Masses 1, 1 and 2 with charges 1, 1 and 3 in a 2D trap, at coupling 0.2

In the 2D continuum (ħ = 1), with no exchange symmetry imposed,
H = p₁²/2 + p₂²/2 + p₃²/4 + r₁²/2 + r₂²/2 + 3r₃²/2 + 0.2/r₁₂ + 0.6/r₁₃ + 0.6/r₂₃.
Bound the lowest energy E.

Final and intermediate bounds are rounded outwards (lower ones down, upper ones up), with their coefficients rounded in the safe direction. Gaps come from the printed bounds.

1. No repulsion. Dropping the positive repulsion leaves independent oscillators, so E ≥ (1 + 1 + √6/2) ≥ 3.224.

2. Tangents. By convexity in r², g/r ≥ 3g/(2d) − gr²/(2d³):
d = 1.6: 0.2/r₁₂ ≥ 0.1875 − 0.049r₁₂²/2
d = 1.3: 0.6/r₁₃ ≥ 0.6923 − 0.274r₁₃²/2
d = 1.3: 0.6/r₂₃ ≥ 0.6923 − 0.274r₂₃²/2
The potential is then at least 1.5721 + Σ Kᵢⱼrᵢ·rⱼ/2, with K = [0.677, 0.049, 0.274; 0.049, 0.677, 0.274; 0.274, 0.274, 2.452].

3. A sum of squares. For symmetric B and the mass matrix M, Σ ‖(∇ⱼ + (Br)ⱼ)ψ‖²/(2mⱼ) ≥ 0 says that the kinetic energy plus r·BM⁻¹Br/2 is at least Σ Bᵢᵢ/mᵢ. B = [0.8, 0.02, 0.14; 0.02, 0.8, 0.14; 0.14, 0.14, 2.19] leaves
K − BM⁻¹B = [0.0268, 0.0072, 0.0059; 0.0072, 0.0268, 0.0059; 0.0059, 0.0059, 0.01475],
which is diagonally dominant, hence nonnegative. Dropping it, E ≥ 1.5721 + (0.8 + 0.8 + 2.19/2) ≥ 4.267.

4. A Gaussian trial state. In exp(−r·Cr/20), ⟨pᵢ²⟩ = Cᵢᵢ/10, and each Cartesian component has the covariance 5C⁻¹. A component of rᵢⱼ has the variance σ² = 5(C⁻¹ᵢᵢ + C⁻¹ⱼⱼ − 2C⁻¹ᵢⱼ), and ⟨1/rᵢⱼ⟩ = √(π/2)/σ. Take C = [7, 0, 2; 0, 7, 2; 2, 2, 21], whose leading minors are 7, 49, 973, with C⁻¹ = [143, 4, −14; 4, 143, −14; −14, −14, 49]/973.
Kinetic energy: 0.05(7 + 7 + 21/2) = 1.225
Trap: 5(143 + 143 + 3·49)/973 ≤ 2.2251
Repulsion: √(97.3π)·(0.2/√278 + 0.6/√220 + 0.6/√220) ≤ 1.6243
So E ≤ 1.225 + 2.2251 + 1.6243 ≤ 5.075.

Result: 4.267 ≤ E ≤ 5.075. The gap is 43.7% of the trial energy's rise above step 1, 1.851.

Second case. With no exchange symmetry imposed,
H = p₁²/2 + p₂²/2 + p₃²/4 + r₁²/2 + r₂²/2 + 3r₃²/2 + 0.5/r₁₂ + 1.5/r₁₃ + 1.5/r₂₃.

1. No repulsion. As in the last case.

2. Tangents. By convexity in r², g/r ≥ 3g/(2d) − gr²/(2d³):
d = 1.8: 0.5/r₁₂ ≥ 0.4166 − 0.086r₁₂²/2
d = 1.5: 1.5/r₁₃ ≥ 1.5 − 0.445r₁₃²/2
d = 1.5: 1.5/r₂₃ ≥ 1.5 − 0.445r₂₃²/2
The potential is then at least 3.4166 + Σ Kᵢⱼrᵢ·rⱼ/2, with K = [0.469, 0.086, 0.445; 0.086, 0.469, 0.445; 0.445, 0.445, 2.11].

3. A sum of squares. B = [0.64, 0.04, 0.27; 0.04, 0.64, 0.27; 0.27, 0.27, 1.97] leaves
K − BM⁻¹B = [0.02135, −0.00165, −0.00455; −0.00165, 0.02135, −0.00455; −0.00455, −0.00455, 0.02375],
which is diagonally dominant, hence nonnegative. Dropping it, E ≥ 3.4166 + (0.64 + 0.64 + 1.97/2) ≥ 5.681.

4. A Gaussian trial state. Take C = [6, 1, 3; 1, 6, 3; 3, 3, 19], whose leading minors are 6, 35, 575, with C⁻¹ = [105, −10, −15; −10, 105, −15; −15, −15, 35]/575.
Kinetic energy: 0.05(6 + 6 + 19/2) = 1.075
Trap: 5(105 + 105 + 3·35)/575 ≤ 2.7392
Repulsion: √(57.5π)·(0.5/√230 + 1.5/√170 + 1.5/√170) ≤ 3.5356
So E ≤ 1.075 + 2.7392 + 3.5356 ≤ 7.350.

Result: 5.681 ≤ E ≤ 7.350. The gap is 40.5% of the trial energy's rise above step 1, 4.126.

Third case. With no exchange symmetry imposed,
H = p₁²/2 + p₂²/2 + p₃²/4 + r₁²/2 + r₂²/2 + 3r₃²/2 + 1/r₁₂ + 3/r₁₃ + 3/r₂₃.

1. No repulsion. As in the last case.

2. Tangents. By convexity in r², g/r ≥ 3g/(2d) − gr²/(2d³):
d = 2: 1/r₁₂ ≥ 0.75 − 0.125r₁₂²/2
d = 1.8: 3/r₁₃ ≥ 2.5 − 0.515r₁₃²/2
d = 1.8: 3/r₂₃ ≥ 2.5 − 0.515r₂₃²/2
The potential is then at least 5.75 + Σ Kᵢⱼrᵢ·rⱼ/2, with K = [0.36, 0.125, 0.515; 0.125, 0.36, 0.515; 0.515, 0.515, 1.97].

3. A sum of squares. B = [0.53, 0.06, 0.34; 0.06, 0.53, 0.34; 0.34, 0.34, 1.86] leaves
K − BM⁻¹B = [0.0177, 0.0036, −0.0018; 0.0036, 0.0177, −0.0018; −0.0018, −0.0018, 0.009],
which is diagonally dominant, hence nonnegative. Dropping it, E ≥ 5.75 + (0.53 + 0.53 + 1.86/2) = 7.74.

4. A Gaussian trial state. Take C = [5, 1, 4; 1, 5, 4; 4, 4, 18], whose leading minors are 5, 24, 304, with C⁻¹ = [74, −2, −16; −2, 74, −16; −16, −16, 24]/304.
Kinetic energy: 0.05(5 + 5 + 18/2) = 0.95
Trap: 5(74 + 74 + 3·24)/304 ≤ 3.6185
Repulsion: √(30.4π)·(1/√152 + 3/√130 + 3/√130) ≤ 5.9354
So E ≤ 0.95 + 3.6185 + 5.9354 ≤ 10.504.

Result: 7.74 ≤ E ≤ 10.504. The gap is 38.0% of the trial energy's rise above step 1, 7.28.